Three proposed lower bounds for three attracting masses, 2, 2 and 5

In the 3D continuum (ħ = 1), three particles with masses 2, 2 and 5 have
H = p₁²/4 + p₂²/4 + p₃²/10 − 2/r₁₂ − 5/r₁₃ − 2/r₂₃.
E is the bottom of the spectrum at zero total momentum, with no exchange symmetry imposed.
Test these claims.
(a) The local energy of exp(−2r₁₂ − 50r₁₃/7 − 20r₂₃/7) is −159/7 − (50/7)·cos θ₁ − (20/7)·cos θ₂ − (200/49)·cos θ₃, with θᵢ the angle at i. A triangle's cosines sum to at most 3/2, at 60°, so E ≥ −159/7 − (50/7 + 20/7 + 200/49)/2.
(b) Replace each −g/r by its tangent in r², −3g/(2d) + gr²/(2d³), with g/d³ = 6mᵢmⱼ. All six modes then have frequency √54, so E ≥ 3√54 − 1.5·(96^(1/3) + 1500^(1/3) + 240^(1/3)).
(c) Pair 13 has at least −125/7, and particle 2, with reduced mass 14/9, is bound best when the pair is one point, so E ≥ −125/7 − (14/9)·4²/2.

Final and intermediate bounds are rounded outwards (lower ones down, upper ones up) unless marked otherwise, with their coefficients rounded in the safe direction. Gaps come from the printed bounds.

1. A trial state. Any state's mean energy bounds E from above. Put r₁₂ = x + y, r₁₃ = x + z, r₂₃ = y + z, with volume r₁₂r₁₃r₂₃ dx dy dz. For the weight exp(−αx − βy − γz), let Π = αβγ. In units of 1/Π³, the overlap (the integral of 1) is 2(α + β + γ)(αβ + αγ + βγ) − 4Π, and the integral of 1/r₁₂ is 2α²β² + (α + β + γ)Π. By parts, ψ = e^(−F) has ⟨p²⟩ = ⟨∇²F⟩/2. Take ψ = exp(−r₁₂/2 − 2r₁₃ − r₂₃).
ψ² has (α, β, γ) = (5, 3, 6), Π = 90 and overlap 2·14·63 − 4·90 = 1404. 1/r₁₂ gives 2·15² + 1260 = 1710, 1/r₁₃ gives 2·30² + 1260 = 3060 and 1/r₂₃ gives 2·18² + 1260 = 1908.
Then p₁² gives (1/2)·1710 + 2·3060 = 6975, p₂² gives (1/2)·1710 + 1908 = 2763 and p₃² gives 2·3060 + 1908 = 8028. The kinetic energy is (1/4)·6975 + (1/4)·2763 + 0.1·8028 = 3237.3 and the net attraction is 2·1710 + 5·3060 + 2·1908 = 22536.
Multiplying the exponents by λ gives ⟨H⟩ ≤ 2.3058λ² − 16.051λ. At λ ≈ 3.481, E ≤ −16.051²/(4·2.3058) ≤ −27.93.

2. A bound that holds. Each of these momenta is conjugate to its pair's separation, and is squared using p₁ + p₂ + p₃ = 0:
k₁₂ = p₁/4 − 3p₂/4, k₁₂² = p₁²/4 + 3p₂²/4 − 3p₃²/16
k₁₃ = 2p₁/3 − p₃/3, k₁₃² = 2p₁²/3 − 2p₂²/9 + p₃²/3
k₂₃ = 5p₂/6 − p₃/6, k₂₃² = −5p₁²/36 + 5p₂²/6 + p₃²/6
The kinetic energy is at least 2k₁₂²/9 + 45k₁₃²/136 + 16k₂₃²/85, term by term:
p₁²: (1/4)(2/9) + (2/3)(45/136) − (5/36)(16/85) = 1/4
p₂²: (3/4)(2/9) − (2/9)(45/136) + (5/6)(16/85) = 1/4
p₃²: −(3/16)(2/9) + (1/3)(45/136) + (1/6)(16/85) = 0.1
As ak² − g/r ≥ −g²/(4a), E ≥ −(4/(2/9) + 25/(45/136) + 4/(16/85))/4 = −4133/144 ≥ −28.71.

3. The claims.
(a) comes to −29.75 (rounded up). That's true, as E ≥ −28.71, but the argument fails. With unequal weights the equilateral triangle isn't the worst: the cosine terms reach ((50/7)·(200/49)/(20/7) + (50/7)·(20/7)/(200/49) + (200/49)·(20/7)/(50/7))/2 ≈ 8.418, not 7.041.
(b) comes to −11.32 (rounded down), and is false: the trial state lies at least 16.61 below it. −1/r is concave in r², so its tangents lie above it, and the number is an upper bound.
(c) comes to −30.31 (rounded down), and is sound. In Jacobi coordinates the kinetic energy has no cross term, and at fixed r₁₃ the outer part can be shared as 2 : 2 between two atoms.

Result: −28.71 ≤ E ≤ −27.93. Relative to the trial state's total binding, 27.93, the gaps are 2.8% (shared kinetic energy) and 8.5% (claim (c)).